The low levels of HeH₃⁴⁺ as a piece of the body-centred cubic lattice

Nuclei 1–4, of charges 1, 1, 1, 2, are fixed at (0,0,0), (0,0,2), (1,1,1) and (2,2,2), in units of 1.2/√3. An electron in ℝ³, at distances r₁, …, r₄ from them, has H = −½Δ − 1/r₁ − 1/r₂ − 1/r₃ − 2/r₄ in atomic units. Which levels lie below −1.71125, and in what order?

Bounds are rounded outwards (lower ones down, upper ones up). Gaps come from the printed bounds.

The point group is Cs, and no two sites are equivalent. Its 2 symmetry sectors are named here by a function that belongs to each, about the centroid, (s) being the invariant one. The second level of (s) is called 2(s). One s orbital on each of the 4 sites spans 4×(s), and the 12 p orbitals span 8×(s) and 4×(x−y).

The table gives the distances Rᵢⱼ and, from their unrounded values, the potential of the other charges Zⱼ and ⟨H⟩ (rounded up) in each nucleus's own 1s orbital.
site | to 1 | to 2 | to 3 | to 4 | Σ Zⱼ/Rᵢⱼ | 1s energy
1 | 0 | 1.39 | 1.2 | 2.4 | 2.39 | −2.59
2 | 1.39 | 0 | 1.2 | 1.96 | 2.58 | −2.74
3 | 1.2 | 1.2 | 0 | 1.2 | 3.33 | −3.16
4 | 2.4 | 1.96 | 1.2 | 0 | 1.76 | −3.73

By Birman–Schwinger, the levels below −(1.85)²/2 are as many as the eigenvalues above 1.85 of Σ ZᵢPᵢₙ/n, where Zᵢ is site i's charge and Pᵢₙ projects on its shell n of Sturmians (hydrogen orbitals with exponent 1.85) in the inner product of −½Δ + 1.71125. Past shell N, replacing 1/n by 0 can only lower that count, and by 1/(N+1) only raise it. The larger count is finite once 5/(N+1) < 1.85, from N = 2 on. Interval arithmetic gives these numbers of levels in each sector, and of states in all:
N | (s) | (x−y) | states | time
2 | 2–8 | 0–2 | 2–10 | 8 ms
3 | 3–5 | 1 | 4–6 | 10 ms
4 | 3–4 | 1 | 4–5 | 10 ms
6 | 4 | 1 | 5 | 40 ms
So exactly 5 states, not counting spin, lie below −1.71125.

Moving the exponent from 1.85 until a count changes encloses each level E.
level | N=4 (80 ms) | N=6 (0.2 s) | N=10 (1.5 s) | functions | last gap/(−E)
1(s) | [−4.08, −3.79] | [−4.001, −3.903] | [−3.973, −3.945] | 880 | 0.7%
2(s) | [−3.16, −2.84] | [−3.093, −2.996] | [−3.068, −3.041] | 880 | 0.9%
3(s) | [−2.24, −2.11] | [−2.214, −2.185] | [−2.2067, −2.2014] | 880 | 0.2%
4(s) | [−1.96, −1.63] | [−1.878, −1.799] | [−1.857, −1.840] | 880 | 0.9%
1(x−y) | [−1.985, −1.921] | [−1.975, −1.963] | [−1.9725, −1.9711] | 660 | 0.07%
Of 4 pairs of levels in different sectors, these columns order 3, 4 and 4. N = 10 proves 1(s) < 2(s) < 3(s) < 1(x−y) < 4(s).

The first excitation, to 2(s), costs between 0.877 and 0.932.

With all lengths times 2, N = 10 gives 1(s) in [−2.96, −2.81], 2(s) in [−2.137, −2.117], 3(s) in [−1.679, −1.655], 1(x−y) in [−1.3943, −1.3896] and 4(s) in [−1.604, −1.578]. So on the way 1(x−y) crosses 4(s).